Local energies of the XY chain in a transverse field

Each site n ∈ ℤ has a spin ½, with Pauli matrices Xₙ, Yₙ, Zₙ, and

H = Σₙ [−XₙXₙ₊₁ − 0.75 YₙYₙ₊₁ − 0.5 Zₙ].

Bound the ground-state energy per site, e, by Barta's inequality with Jastrow functions.

Bounds are rounded outwards (lower ones down, upper ones and ⟨H⟩ up). Gaps come from the printed bounds.

No off-diagonal element in the z basis is positive. The ground state is then nonnegative, so for any ψ > 0, e is an average of the local energy Hψ/ψ per site over configurations, and at least its minimum.

For ψ = 1 the local energy is −0.75 on the repeated pattern ↑, 0.25 on ↓, −1.75 on ↑↓, −17/12 on ↑↑↓ and −1.25 on ↑↑↑↓, and a search of all patterns finds nothing lower than −1.75.

For ψ = Πₙ u^((1/2) Zₙ) v^((1/2) ZₙZₙ₊₁), lowering Zₙ and lowering Zₙ₊₁ multiplies ψ by u⁻² v^(−Zₙ₋₁ − Zₙ₊₂); lowering Zₙ and raising Zₙ₊₁, by v^(−Zₙ₋₁ + Zₙ₊₂) (with the values before the move).

pattern | local energy | at u = 2, v = 7/8
↑ | −0.5 − 0.25u⁻²v⁻² | −0.5816
↓ | 0.5 − 0.25u²v⁻² | −0.8061
↑↓ | −1.75v² | −1.3398
↑↑↓ | −4/3 − (1/12)u⁻²v² | −1.3493
↑↑↓↓ | −0.0625(u⁻²v² + u²v²) − 0.875v⁻² | −1.3462

Each piece of the local energy depends on at most four consecutive spins, so a configuration is a path through overlapping words, and the lowest is a cycle. The table shows a few, including the lowest from a search of them all, the pattern ↑↑↓, so e ≥ −1.3493.

For ψ = Πₙ u^((1/2) Zₙ) v^((1/2) ZₙZₙ₊₁) w^((1/2) ZₙZₙ₊₂), lowering Zₙ and lowering Zₙ₊₁ multiplies ψ by u⁻² v^(−Zₙ₋₁ − Zₙ₊₂) w^(−Zₙ₋₂ − Zₙ₋₁ − Zₙ₊₂ − Zₙ₊₃); lowering Zₙ and raising Zₙ₊₁, by v^(−Zₙ₋₁ + Zₙ₊₂) w^(−Zₙ₋₂ + Zₙ₋₁ − Zₙ₊₂ + Zₙ₊₃).

pattern | local energy | at u = 21/16, v = 19/25, w = 17/18
↑ | −0.5 − 0.25u⁻²v⁻²w⁻⁴ | −0.8158
↓ | 0.5 − 0.25u²v⁻²w⁻⁴ | −0.4371
↑↓ | −1.75v²w⁻⁴ | −1.2705
↑↑↓ | −1/6 − (1/12)u⁻²v² − (7/6)w² | −1.2352
↑↑↓↓ | −0.0625(u⁻²v²w⁴ + u²v²w⁴) − 0.875v⁻²w⁴ | −1.2714
↑↑↑↓↓ | −0.1 − 0.1u⁻²w² − 0.7v⁻²w² − 0.05u²v²w⁴ | −1.2724
↑↑↓↑↓ | −0.8 − 0.05u⁻²v² − 0.7v²w⁻² | −1.2701

With words of six spins, the search finds no cycle below the pattern ↑↑↑↓↓, so e ≥ −1.2724.

A matrix-product state of bond dimension 32 gives e ≤ −1.191. Each row below optimizes one factor for every product of z components of its type. The factors printed above were simplified, so a row of the same type can do better. A gap is the distance to −1.191 as a fraction of |e| ≈ 1.191.

products | factors | e ≥ | gap | some lowest patterns | ⟨H⟩ in ψ | time
one site | 1 | −1.75 | 47% | ↑↓ | −0.99999 | 0.01 s
pairs, distance ≤ 1 | 2 | −1.349 | 13% | ↑↓, ↑↑↓, ↑↑↓↓ | −1.025 | 0.01 s
pairs, distance ≤ 2 | 3 | −1.271 | 6.7% | ↑↓, ↑↑↓↓, ↑↑↑↓↓ | −1.168 | 0.02 s
pairs, distance ≤ 3 | 4 | −1.261 | 5.9% | ↓, ↑↑↓, ↑↑↑↓↓ | −1.179 | 0.05 s
pairs, distance ≤ 4 | 5 | −1.240 | 4.1% | ↑, ↓, ↑↑↓↑↓ | −1.172 | 0.05 s
pairs, distance ≤ 5 | 6 | −1.237 | 3.9% | ↓, ↑↑↓↑↓, ↑↑↑↓↑↓ | −1.181 | 0.06 s
pairs, distance ≤ 6 | 7 | −1.236 | 3.8% | ↓, ↑↑↓↑↓, ↑↑↑↑↓↓↓ | not computed | 0.2 s
degree ≤ 4, distance ≤ 4 | 15 | −1.224 | 2.8% | ↓, ↑↑↑↑↓↓↓, ↑↑↑↓↑↓↓ | −1.18679 | 0.1 s
degree ≤ 4, distance ≤ 5 | 26 | −1.219 | 2.4% | ↑, ↑↓↓↓↓↓, ↑↑↑↓↑↓↓ | −1.1889 | 0.7 s

So local energies and that state give −1.219 ≤ e ≤ −1.191. The lower bound comes from the optimized factors of the row “degree ≤ 4, distance ≤ 5”, by a separate certificate that is not printed. For comparison, locally translation-invariant density matrices on seven spins give e ≥ −1.215 (0.5 s). Altogether, with those density matrices, −1.215 ≤ e ≤ −1.191.